The curvature of the energy in N for hard-core bosons on a ring of seven sites

The bonds ⟨ij⟩ are 1–2, 1–7, 2–3, 3–4, 4–5, 5–6, 6–7. N bosons, at most one to a site, have H = Σ [V nᵢnⱼ − t(bᵢ†bⱼ + bⱼ†bᵢ)]. With E(N) the lowest eigenvalue, is G = E(N + 1) + E(N − 1) − 2E(N) positive?
  (a) N = 4; t = 1; V = 3
  (b) N = 4; t = 2; V = 1

Bounds are rounded outwards (lower ones down, upper ones up). Percentages come from the rounded numbers as printed.

(a) Take N = 3. No off-diagonal element is positive, so by Perron–Frobenius some ground state is nonnegative and has every symmetry. Up to the site permutations (1 2 3 4 5 6 7) and (1 2)(3 7)(4 6), the amplitudes (with their weights) are ψ₁ on 1110000 (7), ψ₂ on 1101000 (14), ψ₃ on 1100100 (7), ψ₄ on 1010100 (7). The weight w counts the configurations that share an amplitude. H is symmetric for the squared norm Σ wψ², and ⟨H⟩ = Σ wψ(Hψ)/Σ wψ². On the amplitudes, H acts as
  (Hψ)₁ = 6ψ₁ − 2ψ₂
  (Hψ)₂ = −ψ₁ + 2ψ₂ − ψ₃ − ψ₄
  (Hψ)₃ = −2ψ₂ + 3ψ₃ − 2ψ₄
  (Hψ)₄ = −2ψ₂ − 2ψ₃ − 2ψ₄
For any positive ψ, the lowest level is a weighted average of the entry-by-entry ratios Hψ/ψ, as the overlap of ψ with that nonnegative ground state shows. So the least ratio is a lower bound (Barta), while ⟨H⟩ is an upper bound. ψ = (2, 9, 13, 32) gives Hψ = (−6, −29, −43, −108), with ratios of about −3, −3.22, −3.31, −3.375. The least gives E(3) ≥ −27/8 = −3.375, and ⟨H⟩ = (−84 − 3654 − 3913 − 24192)/(28 + 1134 + 1183 + 7168) = −4549/1359 ≤ −3.3473.

Take N = 4. The amplitudes (with their weights) are ψ₁ on 1111000 (7), ψ₂ on 1110100 (14), ψ₃ on 1101100 (7), ψ₄ on 1101010 (7). Now
  (Hψ)₁ = 9ψ₁ − 2ψ₂
  (Hψ)₂ = −ψ₁ + 5ψ₂ − ψ₃ − ψ₄
  (Hψ)₃ = −2ψ₂ + 6ψ₃ − 2ψ₄
  (Hψ)₄ = −2ψ₂ − 2ψ₃ + ψ₄
ψ = (2, 9, 13, 32) gives Hψ = (0, −2, −4, −12), with ratios of about 0, −0.22, −0.31, −0.375. The least gives E(4) ≥ −3/8 = −0.375, and ⟨H⟩ = (−252 − 364 − 2688)/(28 + 1134 + 1183 + 7168) = −472/1359 ≤ −0.3473.

Take N = 5. The amplitudes (with their weights) are ψ₁ on 1111100 (7), ψ₂ on 1111010 (7), ψ₃ on 1110110 (7). Now
  (Hψ)₁ = 12ψ₁ − 2ψ₂
  (Hψ)₂ = −2ψ₁ + 9ψ₂ − 2ψ₃
  (Hψ)₃ = −2ψ₂ + 7ψ₃
ψ = (9, 28, 39) gives Hψ = (52, 156, 217), with ratios of about 5.78, 5.57, 5.56. The least gives E(5) ≥ 217/39 ≥ 5.5641, and ⟨H⟩ = (3276 + 30576 + 59241)/(567 + 5488 + 10647) ≤ 5.5738.

Hence G ≥ 5.5641 − 3.375 − 2·(−0.3473) = 2.8837 and G ≤ 5.5738 − 3.3473 − 2·(−0.375) = 2.9765, a range of 3.2% of the uncertified numerical value 2.921. So G > 0, and at any chemical potential μ strictly between 3.0277 and 5.9114, E − μN is lower at N = 4 than at 3 or 5.

(b) Take N = 3. Up to the site permutations (1 2 3 4 5 6 7) and (1 2)(3 7)(4 6), the amplitudes (with their weights) are ψ₁ on 1110000 (7), ψ₂ on 1101000 (14), ψ₃ on 1100100 (7), ψ₄ on 1010100 (7). Now
  (Hψ)₁ = 2ψ₁ − 4ψ₂
  (Hψ)₂ = −2ψ₁ − ψ₂ − 2ψ₃ − 2ψ₄
  (Hψ)₃ = −4ψ₂ + ψ₃ − 4ψ₄
  (Hψ)₄ = −4ψ₂ − 4ψ₃ − 4ψ₄
ψ = (8, 19, 24, 38) gives Hψ = (−60, −159, −204, −324), with ratios of about −7.5, −8.37, −8.5, −8.53. The least gives E(3) ≥ −162/19 ≥ −8.5264, and ⟨H⟩ = (−3360 − 42294 − 34272 − 86184)/(448 + 5054 + 4032 + 10108) ≤ −8.4568.

Take N = 4. The amplitudes (with their weights) are ψ₁ on 1111000 (7), ψ₂ on 1110100 (14), ψ₃ on 1101100 (7), ψ₄ on 1101010 (7). Now
  (Hψ)₁ = 3ψ₁ − 4ψ₂
  (Hψ)₂ = −2ψ₁ − 2ψ₃ − 2ψ₄
  (Hψ)₃ = −4ψ₂ + 2ψ₃ − 4ψ₄
  (Hψ)₄ = −4ψ₂ − 4ψ₃ − 3ψ₄
ψ = (8, 19, 24, 38) gives Hψ = (−52, −140, −180, −286), with ratios of about −6.5, −7.37, −7.5, −7.53. The least gives E(4) ≥ −143/19 ≥ −7.5264, and ⟨H⟩ = (−2912 − 37240 − 30240 − 76076)/(448 + 5054 + 4032 + 10108) ≤ −7.4568.

Take N = 5. The amplitudes (with their weights) are ψ₁ on 1111100 (7), ψ₂ on 1111010 (7), ψ₃ on 1110110 (7). Now
  (Hψ)₁ = 4ψ₁ − 4ψ₂
  (Hψ)₂ = −4ψ₁ + 3ψ₂ − 4ψ₃
  (Hψ)₃ = −4ψ₂ − ψ₃
ψ = (9, 18, 23) gives Hψ = (−36, −74, −95), with ratios of about −4, −4.11, −4.13. The least gives E(5) ≥ −95/23 ≥ −4.1305, and ⟨H⟩ = (−2268 − 9324 − 15295)/(567 + 2268 + 3703) = −3841/934 ≤ −4.1124.

Hence G ≥ −4.1305 − 8.5264 − 2·(−7.4568) = 2.2567 and G ≤ −4.1124 − 8.4568 − 2·(−7.5264) = 2.4836, a range of 9.7% of the numerical value 2.347. So G > 0, and at any chemical potential μ strictly between 1.0696 and 3.3263, E − μN is lower at N = 4 than at 3 or 5.